Two proposed lower bounds for Li₂⁵⁺ at R = 0.6

In atomic units and in the continuum, h = −∇²/2 − 3/r₁ − 3/r₂, with the centres fixed 0.6 apart. E is its lowest level.
Test these claims.
(a) exp(−3r₁ − 3r₂) has the local energy −9 − 9·cos θ, with θ the angle at the electron. Where r₁ = r₂ = 0.6, θ = 60°, and the electron is mostly closer, so E ≥ −9 − 9/2.
(b) The 1s orbital of the first centre is that atom's exact ground state, so perturbing it to first order gives E ≥ −9/2 − 3·(1 − 2.8·e^(−3.6))/0.6.

Final and intermediate bounds are rounded outwards (lower ones down, upper ones up) unless marked otherwise, with their coefficients and those of P rounded in the safe direction. The gap comes from the printed bounds.

1. A bound that holds. Put ξ = (r₁ + r₂)/0.6, η = (r₂ − r₁)/0.6, x = η² and ψ = (ξ + c)^σ·e^(−pξ)P(x), with σ = 3.6/(2p) − 1. Then hψ/ψ + 2p²/0.6² = (GP/P − f)/(2r₁r₂), where y = 1/(ξ + c),
f = σ[2pc + σ + 1 − 2(p(c² − 1) + cσ)y + (σ − 1)(c² − 1)y²] and GP = (1 − x)(p²P − 2P′ − 4xP″) + 4xP′.
By Barta's inequality, P > 0 and GP ≥ P·max f prove that h is at least −2p²/R², with R the distance between the centres. P comes from the power series, and a polynomial is nonnegative on [0, 1] if its coefficients' running sums are.
At p = 1.37, σ = 3.6/2.74 − 1 ≈ 0.31387, and c = 0.9 gives f ≤ 1.187 − 0.013y + 0.041y² ≤ 1.192 for 0 < y ≤ 1/1.9.
P = 1 + 0.3424x + 0.0343x² has GP − 1.192P = 0.0001 + 0.00040976x + 0.06684151x² − 0.06437767x³, with running sums 0.0001, 0.00050976, 0.06735127, 0.0029736.
So E ≥ −2·1.37²/0.6² ≥ −10.428.

2. A trial state. Take e^(−1.25ξ)Y with Y = 1 + 0.4η². The volume element is (ξ² − η²)dξ dη. So for charges Z₁ and Z₂ and a decay rate w in ξ, ⟨h⟩ = 2⟨w²(ξ² − 1) + (1 − η²)Y′²/Y² − R(Z₁ + Z₂)ξ − R(Z₁ − Z₂)η⟩/(R²⟨ξ² − η²⟩), with separate averages over ξ and η. The weight e^(−2.5ξ) on ξ > 1 gives ⟨ξ⟩ = 1.4 and ⟨ξ²⟩ = 2.12. Also
Y² = 1 + 0.8η² + 0.16η⁴ and (1 − η²)Y′² = 0.64η² − 0.64η⁴.
The weight Y² has mean 487/375 on |η| < 1, and gives ⟨η²⟩ = 1355/3409 and ⟨(1 − η²)Y′²/Y²⟩ = 32/487. So
⟨h⟩ ≈ 2(1.25²·1.12 + 0.0657084 − 3.6·1.4)/(0.6²(2.12 − 0.397477)), and ⟨h⟩ ≤ −10.399.

3. The claims.
(a) comes to −13.5. That's true, as E ≥ −10.428, but the argument fails. Barta's bound needs the least local energy anywhere, however unlikely the place. On the axis beyond either centre θ = 0, which gives −18.
(b) comes to −9.118 (rounded down), and is false: the trial state lies at least 1.281 below it. E is concave in the second charge, so its tangent is an upper bound.

Result: −10.428 ≤ E ≤ −10.399. The gap is 0.28% of the trial state's total binding, 10.399.